Moment hierarchy for the spin-1/2 Heisenberg model on a modulated triangular lattice, J = (0.3, 0.2, 0.5, 1)

Spins 1/2 sit on an infinite triangular lattice with a periodic pattern of couplings. Its 2D cell has four sites (A1, A2, B1, B2), and B1(1,0) is B1 shifted by (1,0) cells. Each cell's twelve bonds form four symmetry classes:
class 1, J₁ = 0.3: A1–B1, A1–B2, A2–B1(1,0), A2–B2(1,1) (making chains)
class 2, J₂ = 0.2: B1–B2, B1–B2(0,1) (making chains)
class 3, J₃ = 0.5: A1–B1(1,0), A1–B2(1,0), A2–B1, A2–B2(0,1) (making chains)
class 4, J₄ = 1: A1–A2, A1–A2(0,−1) (making chains)
H = Σ J Sᵢ·Sⱼ counts each bond once, with ħ = 1. Bound the ground-state energy per site, e.

Bounds and proved ranges are rounded outwards (lower ends down, upper ends up). Gaps and percentages come from the printed numbers.

Let c₁, c₂, c₃, c₄ be the means of ⟨S·S⟩ over each class. Then e = 0.3 c₁ + 0.1 c₂ + 0.5 c₃ + 0.5 c₄. Squares give a first bound. Their four-spin terms cancel by S×S = iS, and an unbonded pair is given its extreme S·S.
Let S be A1's spin, and L₁ the sum over B1, B2, L₃ the sum over B1(1,0), B2(1,0) and L₄ the sum over A2, A2(0,−1). For U = −2.35 S − 0.15 L₁ − 0.41 L₃ − 0.5 L₄ + iS×(0.3 L₁ + 0.83 L₃ + L₄) and V = 1.17 + S·(0.3 L₁ + 0.83 L₃ + L₄),
  0 ≤ U†·U + V² = 5.510775 + 2.637 S·L₁ + 6.4007 S·L₃ + 7.39 S·L₄ + 0.09 L₁² + 0.4965 L₁·L₃ + 0.6 L₁·L₄ + 0.684775 L₃² + 1.655 L₃·L₄ + L₄².
On average S·L₁ = 2c₁, S·L₃ = 2c₃, S·L₄ = 2c₄, L₁² = 1.5 + 2c₂, L₁·L₃ ≤ 1, L₁·L₄ ≤ 0.5 + 2c₃, L₃² = 1.5 + 2c₂, L₃·L₄ ≤ 0.5 + 2c₁ and L₄² ≤ 2, so 8.584 c₁ + 1.54955 c₂ + 14.0014 c₃ + 14.78 c₄ ≥ −164751/16000.
Let S be B1's spin, and L₁ the sum over A1, A2(−1,0), L₂ the sum over B2, B2(0,1) and L₃ the sum over A1(−1,0), A2. For U = −2.2 S − 0.13 L₁ − 0.5 L₂ − 0.24 L₃ + iS×(0.26 L₁ + L₂ + 0.49 L₃) and V = 1.1 + S·(0.26 L₁ + L₂ + 0.49 L₃),
  0 ≤ U†·U + V² = 4.84 + 2.1528 S·L₁ + 6.8 S·L₂ + 3.8147 S·L₃ + 0.0676 L₁² + 0.52 L₁·L₂ + 0.2535 L₁·L₃ + L₂² + 0.975 L₂·L₃ + 0.237675 L₃².
On average S·L₁ = 2c₁, S·L₂ = 2c₂, S·L₃ = 2c₃, L₁² ≤ 2, L₁·L₂ ≤ 0.5 + 2c₁, L₁·L₃ ≤ 0.5 + 2c₄, L₂² ≤ 2, L₂·L₃ ≤ 0.5 + 2c₃ and L₃² ≤ 2, so 5.3456 c₁ + 13.6 c₂ + 9.5794 c₃ + 0.507 c₄ ≥ −8.3248.
Multiplying by 0.03327 and 0.003562 and adding gives e ≥ −0.37224 + R, with the remainder R = −0.00464 c₁ + 0.000004 c₂ + 0.00006 c₃ + 0.00647 c₄ (rounded away from zero). Since c₁ ≤ 1/4, c₂ ≥ −3/4, c₃ ≥ −3/4 and c₄ ≥ −3/4, R ≥ −0.00607. So e ≥ −0.3784.

Any state bounds e from above. These repeat a unit along the given cell vectors, perhaps with commuting or disjoint gates on top, so that interval arithmetic can evaluate them on the infinite lattice.
optimized unit | repeated by | e ≤
16 unentangled spins | (1,0) (0,4) | −0.1826
16 spins with 48 commuting gates exp(−iθSᶻSᶻ), one a bond, in local axes | (1,0) (0,4) | −0.2574
one 16-site cluster | (1,0) (0,4) | −0.2626
one 16-site cluster joined by four 4-site gates | (1,0) (0,4) | −0.2754

The matrix ⟨P†Q⟩ over any list of operators is positive semidefinite in every state. A ground state averaged over symmetries keeps its energy, so entries can be equated under translations and 4 point operations, and many vanish or coincide by spin symmetries and time reversal. Optimizing over the remaining entries, or moments, is a semidefinite program, whose dual certificate is verified in interval arithmetic. Lists are centred on A1 and B1, with 1 included, and reach is the sum of an operator's sites' distances from the centre, in bonds. For example, with A1, B1, B1(1,0) as sites 0 to 2, the matrix's real part, summed over components, includes
P \ Q | S₀ | S₁ | S₂ | iS₀×S₁ | iS₀×S₂
S₀ | 3/4 | c₁ | c₃ | −c₁ | −c₃
S₁ | c₁ | 3/4 | ⟨S₁·S₂⟩ | c₁ | 0
S₂ | c₃ | ⟨S₁·S₂⟩ | 3/4 | 0 | c₃
iS₀×S₁ | −c₁ | c₁ | 0 | 3/8 − (1/2)c₁ | (1/2)⟨S₁·S₂⟩
iS₀×S₂ | −c₃ | 0 | c₃ | (1/2)⟨S₁·S₂⟩ | 3/8 − (1/2)c₃

rung | operators added (how many at each centre) | moments | e ≥ | relative gap to −0.2754 | uncertified c₁, c₂, c₃, c₄ | seconds
1 | Sᵢ to reach 1 (7+7) | 13 | −0.5510 | 100% | −0.17, −0.52, −0.29, −0.60 | <0.1
2 | Sᵢ to reach 3 (37+37) | 84 | −0.5510 | 100% | −0.17, −0.52, −0.29, −0.60 | <0.1
3 | Sᵢ·Sⱼ on bonds to reach 3 (30+30) | 215 | −0.4061 | 47% | −0.11, −0.53, −0.11, −0.53 | <0.1
4 | Sᵢ×Sⱼ on bonds to reach 3 (30+30) | 467 | −0.3294 | 20% | −0.07, −0.26, −0.18, −0.38 | 0.1
5 | rank-2 SᵢSⱼ on bonds to reach 3 (30+30) | 467 | −0.3294 | 20% | −0.07, −0.26, −0.18, −0.38 | 0.1
6 | products of spins two steps apart to reach 2 (63+63) | 1051 | −0.3227 | 17% | −0.04, −0.32, −0.17, −0.39 | 0.5
7 | three-spin products to reach 2 (60+60) | 1394 | −0.3155 | 15% | −0.04, −0.32, −0.16, −0.38 | 1
8 | Sᵢ·Sⱼ on bonds to reach 4 (42+42); Sᵢ×Sⱼ on bonds to reach 4 (42+42); rank-2 SᵢSⱼ on bonds to reach 4 (42+42); products of spins two steps apart to reach 3 (135+135); three-spin products to reach 3 (156+156) | 4211 | −0.3090 | 12% | −0.04, −0.31, −0.15, −0.38 | 24
Rank 2 is the symmetric traceless part of the tensor product, and pairs two steps apart get all three products. Three-spin products live on connected triples, as Sᵢ(Sⱼ·Sₖ) and Sᵢ·(Sⱼ×Sₖ). The levels of a two-arm star require 2c₄ ≥ −1, but rungs 1, 2 and 3 have −1.20, −1.20 and −1.06. Rung 4 has −0.76.

Starting from rung 7's −0.3155, each group of operators is either dropped or extended by one shell, and the extensions' gains were used to choose rung 8:
operators | e ≥ if dropped | next reach (how many) | moments | e ≥ if extended
Sᵢ | −0.3223 | 4 (61+61) | 2264 | −0.3150
Sᵢ·Sⱼ on bonds | −0.3156 | 4 (42+42) | 1560 | −0.3154
Sᵢ×Sⱼ on bonds | −0.3220 | 4 (42+42) | 1726 | −0.3151
rank-2 SᵢSⱼ on bonds | −0.3155 | 4 (42+42) | 1892 | −0.3155
products of spins two steps apart | −0.3191 | 3 (135+135) | 2421 | −0.3147
three-spin products | −0.3227 | 3 (156+156) | 2629 | −0.3103
Dropping three-spin products costs most, 0.0072 or 18% of that rung's gap. Of the extensions that were run, that of three-spin products gains most, 0.0052 or 13% of that rung's gap. Adding Sᵢ·Sⱼ on bonds gained 0.1449 at first, but only 0.0001 of that is lost by dropping them now.

Rung 8 raises the −0.3784 worked out above to −0.3090, with a separate certificate that isn't printed. So −0.3090 ≤ e ≤ −0.2754, which is 0.0928 to 0.1264 below the unentangled state's −0.1826. Diagonalizing 20 sites with periods (3,−2) (1,1) gives an uncertified −0.2860. Minimizing and maximizing a mean under rung 7 and e ≤ −0.2754 bounds it too.
symmetry-averaged mean | rung 8, uncertified | best trial state | proved range
c₁ | −0.041 | −0.054 | −0.259 to 0.190
c₂ | −0.313 | −0.277 | −0.468 to 0.239
c₃ | −0.153 | −0.103 | not run
c₄ | −0.377 | −0.360 | −0.468 to −0.120
S·S on A1–A1(1,0) (2 steps) | 0.025 | not run | −0.290 to 0.245
S·S on A1–B1(0,−1) (2 steps) | 0.150 | not run | −0.111 to 0.246
S·S on A1–B1(−1,0) (3 steps) | −0.032 | not run | ≥ −0.311
S·S on A1–B1(0,1) (3 steps) | −0.106 | not run | not run
S·S on A1–A1(2,0) (4 steps) | 0.045 | not run | not run

At other values of J₁, rung 7 and a state with commuting gates, its repeating unit and angles chosen afresh for each row, give these bounds, beside the rung's uncertified means:
J₁ | e ≥ | e ≤ | relative gap | c₁ | c₂ | c₃ | c₄ | S·S on A1–A1(1,0)
−0.3 | −0.3956 | −0.3733 | 6.0% | 0.22 | 0.23 | −0.35 | −0.36 | −0.18
−0.1 | −0.3525 | −0.3306 | 6.6% | 0.21 | 0.22 | −0.35 | −0.36 | −0.16
0.1 | −0.3178 | −0.2895 | 9.8% | 0.08 | −0.15 | −0.23 | −0.39 | −0.07
0.5 | −0.3351 | −0.2792 | 20% | −0.16 | −0.25 | −0.16 | −0.31 | 0.11
0.7 | −0.3796 | −0.3087 | 23% | −0.29 | −0.05 | −0.15 | −0.20 | 0.10
1.1 | −0.5256 | −0.4425 | 19% | −0.41 | 0.15 | −0.06 | −0.12 | 0.03